A parabolic quantum dot with Dresselhaus coupling in a magnetic field

An electron in the continuum plane has H = ½π² + 2r² + (1/3)(σ_xπ_x − σ_yπ_y) − 0.1σ_z, with π = p + 1.5(−y, x) for a field B = 3, Pauli matrices σ and ħ = m = e = 1. Enclose E, the lowest level with J = L_z − σ_z/2 = −1/2.

Bounds, including intermediate ones, are rounded outwards (lower ones down, upper ones up). Relative gaps and percentages come from the printed numbers.

The Fock–Darwin frequencies are Ω = √(4 + 2.25) = 2.5 and Ω ± B/2 = 4 and 1. With n₊ and n₋ circular quanta, L_z = n₊ − n₋ and the energy is 2.5 + 4n₊ + n₋ − 0.1σ_z. The coupling raises n₊ while turning ↓ to ↑, with the squared element (1/3·4)²(n₊ + 1)/2.5 = (32/45)(n₊ + 1), and raises n₋ while turning ↑ to ↓, with (2/45)(n₋ + 1). The sector is a chain with energies aᵢ and bonds bᵢ from i to i + 1:
i | n₊, n₋, spin | aᵢ | bᵢ²
0 | 0, 0, ↑ | 2.4 | 2/45
1 | 0, 1, ↓ | 3.6 | 32/45
2 | 1, 1, ↑ | 7.4 | 4/45
3 | 1, 2, ↓ | 8.6 | 64/45
4 | 2, 2, ↑ | 12.4 | 2/15
5 | 2, 3, ↓ | 13.6 | 32/15
6 | 3, 3, ↑ | 17.4 | 8/45

Read as a gauge field, the coupling costs 1/9, and the diamagnetic inequality gives H ≥ 2 − 1/9 − 0.1 = 161/90. Completing a square on each mode instead leaves 2.5 + 0.1 − 8/45 for ↓ and 2.5 − 0.1 − 2/45 for ↑, so H ≥ 106/45.

Cutting the chain gives upper bounds. For lower bounds, Cauchy–Schwarz trades each bond b of the tail for shifts −w and −b²/w of its two sites. If the tail then stays above ε, there are at most as many levels below ε as negative pivots dᵢ = aᵢ − ε − bᵢ²/dᵢ₊₁.

Keep 3 sites, with w alternating between 0.015 and 0.15 from b₂ on. Site 3 becomes 8.6 − 0.15 − (4/45)/0.015 ≥ 2.524074, and site 4 becomes 12.4 − 0.015 − (64/45)/0.15 ≥ 2.903518. Every two sites these rise by 2.0 and 0.26. At ε = 2.359557:
  d₂ = 5.040443 − 0.015 ≈ 5.025443
  d₁ = 1.240443 − (32/45)/5.025443 ≈ 1.09894083
  d₀ = 0.040443 − (2/45)/1.09894083 ≈ 0.000000018
With no negative pivots, E ≥ 2.359557. The plain cut at ε = 2.359572 has
  d₂ = 5.040428
  d₁ = 1.240428 − (32/45)/5.040428 ≈ 1.0993465
  d₀ = 0.040428 − (2/45)/1.0993465 ≈ −0.000000058
With one negative pivot, E ≤ 2.359572.

Keep 5 sites, with w alternating between 0.013 and 0.15 from b₄ on. Site 5 becomes 13.6 − 0.15 − (2/15)/0.013 ≥ 3.19358974358, and site 6 becomes 17.4 − 0.013 − (32/15)/0.15 ≥ 3.16477777777. Every two sites these rise by 1.6 and 0.26. At ε = 2.35955744101:
  d₄ = 10.04044255899 − 0.013 ≈ 10.0274426
  d₃ = 6.24044255899 − (64/45)/10.0274426 ≈ 6.09860956
  d₂ = 5.04044255899 − (4/45)/6.09860956 ≈ 5.0258672877
  d₁ = 1.24044255899 − (32/45)/5.0258672877 ≈ 1.098952330457
  d₀ = 0.04044255899 − (2/45)/1.098952330457 ≈ 0.0000000000066
With no negative pivots, E ≥ 2.35955744101. The plain cut at ε = 2.35955744146 has
  d₄ = 10.04044255854
  d₃ = 6.24044255854 − (64/45)/10.040443 ≈ 6.0987932
  d₂ = 5.04044255854 − (4/45)/6.0987932 ≈ 5.0258677261
  d₁ = 1.24044255854 − (32/45)/5.0258677261 ≈ 1.09895234235
  d₀ = 0.04044255854 − (2/45)/1.09895234235 ≈ −0.0000000000057
With one negative pivot, E ≤ 2.35955744146.

In exact arithmetic, with gaps relative to the oscillator energy 2.5:
sites | first w | lower | upper | relative gap | seconds
1 | 0.041 | 2.358 | 2.401 | 0.017 | 0.03
2 | 0.15 | 2.3592 | 2.3641 | 0.0020 | 0.04
3 | 0.015 | 2.359557 | 2.359572 | 6.0e-6 | 0.04
4 | 0.15 | 2.35955742 | 2.35955778 | 1.4e-7 | 0.04
5 | 0.013 | 2.35955744101 | 2.35955744146 | 1.8e-10 | 0.04

The eigenstate's weights on sites 0 to 4 are about 0.9635, 0.0354, 0.0010, 2.4e-6 and 3.4e-8 (uncertified). They give ⟨σ_z⟩ ≈ 0.929. Second-order perturbation theory from site 0 gives 2.4 − (2/45)/1.2 ≈ 2.36296, which is above the best upper bound by 0.14% of 2.5.

The lowest level at six values of J:
J | without the coupling | lower | upper
3/2 | 6.6 | 6.25607 | 6.25608
1/2 | 2.6 | 2.42089 | 2.42090
−1/2 | 2.4 | 2.35955 | 2.35956
−3/2 | 3.4 | 3.32185 | 3.32186
−5/2 | 4.4 | 4.28640 | 4.28641
−7/2 | 5.4 | 5.25283 | 5.25284
Of these, J = −1/2 is the lowest. Any other J has n₊ ≥ 2 or n₋ ≥ 4, so its quanta carry at least 4. Completing squares with a share 0.2 of that energy absorbs the coupling, and leaves at least 2.5 + 0.8·4 + min(0.1 − (8/45)/0.2, −0.1 − (2/45)/0.2) ≥ 4.911, so J = −1/2 is the ground state.